Two electrons on a 4-sphere, between two solvable couplings

Two electrons on the surface of a 4-sphere in ℝ⁵ have H = −½(∇₁² + ∇₂²) + V, with V = 5/r along the chord r, for unit radius. For a radius of 5 bohr the energy is E/25 hartree. E is the lowest level of symmetry ³D°, whose states are functions of r times (x₁y₂ − x₂y₁)(z₁ + z₂) + (x₁z₂ − x₂z₁)(y₁ + y₂).

Bounds are rounded outwards (lower ones down, upper ones up), and λ's fraction of the way between the solvable couplings is rounded down. Relative errors come from the printed numbers.

Write the state as f(r) times the free state with orbital momenta 1 and 2. On f, H = 7 + K + V, and means ⟨…⟩ have the weight r⁵(4 − r²)³ on [0, 2]. Here Krᵏ = ¼k(k + 12) rᵏ − k(k + 4) rᵏ⁻². With V = λ/r and ε = E − 7, f = Σcₖrᵏ needs k(k + 4)cₖ = λcₖ₋₁ + [¼(k − 2)(k + 10) − ε]cₖ₋₂, with c₀ = 1.

To end at degree 1 the series needs ε = 13/4, and then c₁ = (1/5)λ and c₂ = −13/48 + (1/60)λ². The largest zero of c₂, λ² = 65/4, λ ≈ 4.03113, gives the nodeless ground state f ≈ 1 + 0.8062r.

To end at degree 2 the series needs ε = 7, and then c₁ = (1/5)λ, c₂ = −7/12 + (1/60)λ² and c₃ = −(4/63)λ + (1/1260)λ³. The largest zero of c₃, λ² = 80, λ ≈ 8.94427, gives likewise f ≈ 1 + 1.789r + 0.7500r².

ε(λ) is concave, being a minimum of linear functions, and λ = 5 lies at least 0.19719 of the way from 4.03113 to 8.94427, so ε ≥ 13/4 + 0.19719 × 15/4 ≥ 3.989. The two exact states, used as trial states, give the tangents 13/4 + 0.96887 × 0.78416 ≤ 4.0098 and 7 − 3.94427 × 0.74487 ≤ 4.0621, whose slopes are their means of 1/r.

At λ = 5 itself, take ε = 3.76, the best from a scan, and stop at degree 2, working with exact coefficients and rounding only for display:
f ≈ 1 + r + 0.10333r²
(K + V − 3.76)f ≈ 0.006667r + 0.3348r².
Both are positive, so Barta gives ε ≥ 3.76.
With 5 and degree 1:
f ≈ 1 + r
(K + V − 5)f ≈ −1.750r.
Their signs differ everywhere, so the mean energy is lower and ε ≤ 5.

⟨Krᵏ⟩ = 0 and ⟨r⟩ = 1280/1001 give ⟨r²⟩ = 12/7, ⟨r³⟩ = 1024/429 and ⟨r⁴⟩ = 24/7. So Barta's unrounded f has ⟨f²⟩ ≈ 6.1559, mean 3.76 + 0.2458290 and variance 0.003741. The series ends at degree 3 with one change of sign at λ ≈ 4.793, where the second level is therefore at least 45/4, and it rises with λ, so Temple subtracts 0.003741/(45/4 − 4.0058290).

Against the estimate ε ≈ 4.00532754 from 14 powers:
method | ε | relative error
chord | ≥ 3.989 | 0.41%
series of degree 2 | ≥ 3.76 | 6.1%
Temple | ≥ 4.005312 | 0.00039%
better tangent | ≤ 4.0098 | 0.11%
series of degree 1 | ≤ 5 | 25%
mean of Barta's f | ≤ 4.00583 | 0.013%
Hence 11.005312 ≤ E ≤ 11.00583.